Two protons and three neutrons in the 0f7/2 shell with J = 0 and J = 7 pairing: bounds on the lowest I = 3/2, T = 1/2 level

Two protons and three neutrons occupy one j = 7/2 orbit, a finite basis of 16 states, as in the simplest model of ⁴⁵Ti on a ⁴⁰Ca core. In MeV,
H = −n₀ − n₇,
where n_J counts the pairs of angular momentum J = 0, …, 7 (isospin 1 for even J, 0 for odd). Bound E, the lowest of the six levels with total spin I = 3/2 and isospin T = 1/2.

Bounds are rounded outwards (lower ones down, upper ones up). Gaps and percentages come from the printed numbers.

⟨H⟩ depends only on the mean n_J ≥ 0, so minimizing it under any conditions that every state obeys bounds E from below. There are 5·4/2 = 10 pairs, so E ≥ 10·(−1) = −10. Written as a sum over pairs, T² fixes Y = n₀ + n₂ + n₄ + n₆ at T(T + 1)/2 + 3·5·3/8 = 6. Likewise I² fixes X = 2 n₁ + 6 n₂ + 12 n₃ + 20 n₄ + 30 n₅ + 42 n₆ + 56 n₇ at I(I + 1) + 5·3·j(j + 1) = 15/4 + 945/4 = 240. These sum rules give −9.62, at n₀ = 118/21, n₆ = 8/21 and n₇ = 4.

The square of the rank-k multipole operator (k = 2, …, 7) can't be negative. Recoupled into pairs, it is G_k = 5 + 2 Σ R_k(J) n_J ≥ 0, with R_k(J) = −8(−1)^J{7/2 7/2 J; 7/2 7/2 k} (a 6j symbol). The isovector one (k ≥ 1) is G′_k = 15 + 2 (Σ_(J even) − 3 Σ_(J odd)) R_k(J) n_J ≥ 0. The SO(5) quasi-spin Casimir gives n₀ = [(5 − v)(17 − v)/4 + t(t + 1) − 3/4]/8 at seniority v and reduced isospin t. State counting allows (v, t) = (3, 3/2), (3, 1/2) and (5, 1/2), with n₀ = 5/4, 7/8 and 0, so n₀ ≤ 5/4.

Of these 14 inequalities the minimum violates six. Each step imposes the violated one that raises the bound most. Only the closest runners-up are named, and bounds come from the unrounded minima.
1. Imposing n₀ ≤ 5/4 gives E ≥ −5.02, at n₀ = 5/4, n₁ ≈ 0.231, n₂ = 19/4 and n₇ ≈ 3.77. In its place, G₇ (which was −6.2) would give −6.16, G′₁ (which was −15) would give −7.18 and G₅ (which was −6.2) would give −7.72.
2. G′₁ = 15 − (126 n₀ − 354 n₁ + 102 n₂ − 234 n₃ + 46 n₄ − 18 n₅ − 42 n₆ + 294 n₇)/63 is −11.5 there. Imposing G′₁ ≥ 0 gives E ≥ −4.19, at n₀ = 5/4, n₁ ≈ 1.068, n₂ ≈ 3.495, n₆ ≈ 1.255 and n₇ ≈ 2.932. In its place, G₇ (which was −1.6) would give −4.68.
Now all 14 hold. The linear program's multipliers give a certificate, in which no term after the first is negative in this sector. Using Σ n_J = 10,
H = −3613/864 + (5/27) n₃ + (14/27) n₅ + (5/4 − n₀) + (7/96) G′₁ + (59/108) (Y − 6) − (1/216) (X − 240) ≥ −3613/864.
Leaving out one group at a time, the linear program falls to −5.45 without seniority and to −4.68 without the G′_k, and can spare the even-rank G_k or the odd-rank G_k.

Trial states in this sector bound E from above. One of greatest G₂, with n_J ≈ 0.73, 0.78, 2.29, 0.56, 1.60, 0.81, 1.38, 1.85, gives E ≤ −2.58. The best I = 3/2, T = 1/2 vector in 128 determinants (80 ms), with n_J ≈ 1.16, 0.58, 1.35, 0.50, 2.89, 0.86, 0.61, 2.06, gives E ≤ −3.22. The best vector's excess of 0.97 MeV over −4.19 comes from the certificate's terms (multiplier times value in the unrounded state), led by (14/27)·0.865 for n₅ (46%), (7/96)·4.50 for G′₁ (34%), 1·0.0927 for (5/4 − n₀) (10%) and (5/27)·0.496 for n₃ (9%). The other 1% is rounding.

For O of the form a†a†a† (T1) or a†a†a (T2), the three-body terms of O†O + OO† ≥ 0 cancel, which leaves 37 matrix conditions on the n_J, of size ≤ 8. Step 2 violates nine, above all T2 at rank 9/2 and isospin 1/2. That one implies −27 n₀ + 123 n₁ − 24 n₂ + 175 n₃ + 10 n₄ + 69 n₅ + 35 n₆ − 48 n₇ ≥ 0, where step 2 has −83, and this cut alone gives −4.08. With all 37, a minimum (uncertified) has n_J ≈ 1.25, 0.91, 3.02, 0.44, 0.29, 0.00, 1.44, 2.65.
conditions | E ≥ | gap | time
sum rules | −9.62 | 478% | <1 ms
linear program | −4.19 | 72% | 1 ms
+ T1 | −4.19 | 72% | 30 ms
+ T2 | −3.91 | 51% | 70 ms
Gaps to the upper bound are shares of the 1.34 MeV of binding below −1.88, the mean energy of all T = 1/2 states. So −3.91 ≤ E ≤ −3.22 MeV, with the lower bound from the T2 row, whose own certificate isn't printed.

Adding ⟨H⟩ ≤ −3.22 and extremizing each n_J encloses its mean in the true lowest state.
J | linear program | + T1, T2
0 | 0.28 to 1.25 | 0.58 to 1.25
1 | 0.00 to 2.03 | 0.00 to 1.61
2 | 0.41 to 4.62 | 0.75 to 3.96
3 | 0.00 to 2.03 | 0.00 to 2.03
4 | 0.00 to 4.65 | 0.00 to 3.99
5 | 0.00 to 1.86 | 0.00 to 1.43
6 | 0.00 to 2.44 | 0.00 to 2.19
7 | 1.97 to 2.94 | 1.97 to 2.66
An average state of this isospin has n₀ = 3/14, so the lowest one has at least 2.7 times as many J = 0 pairs.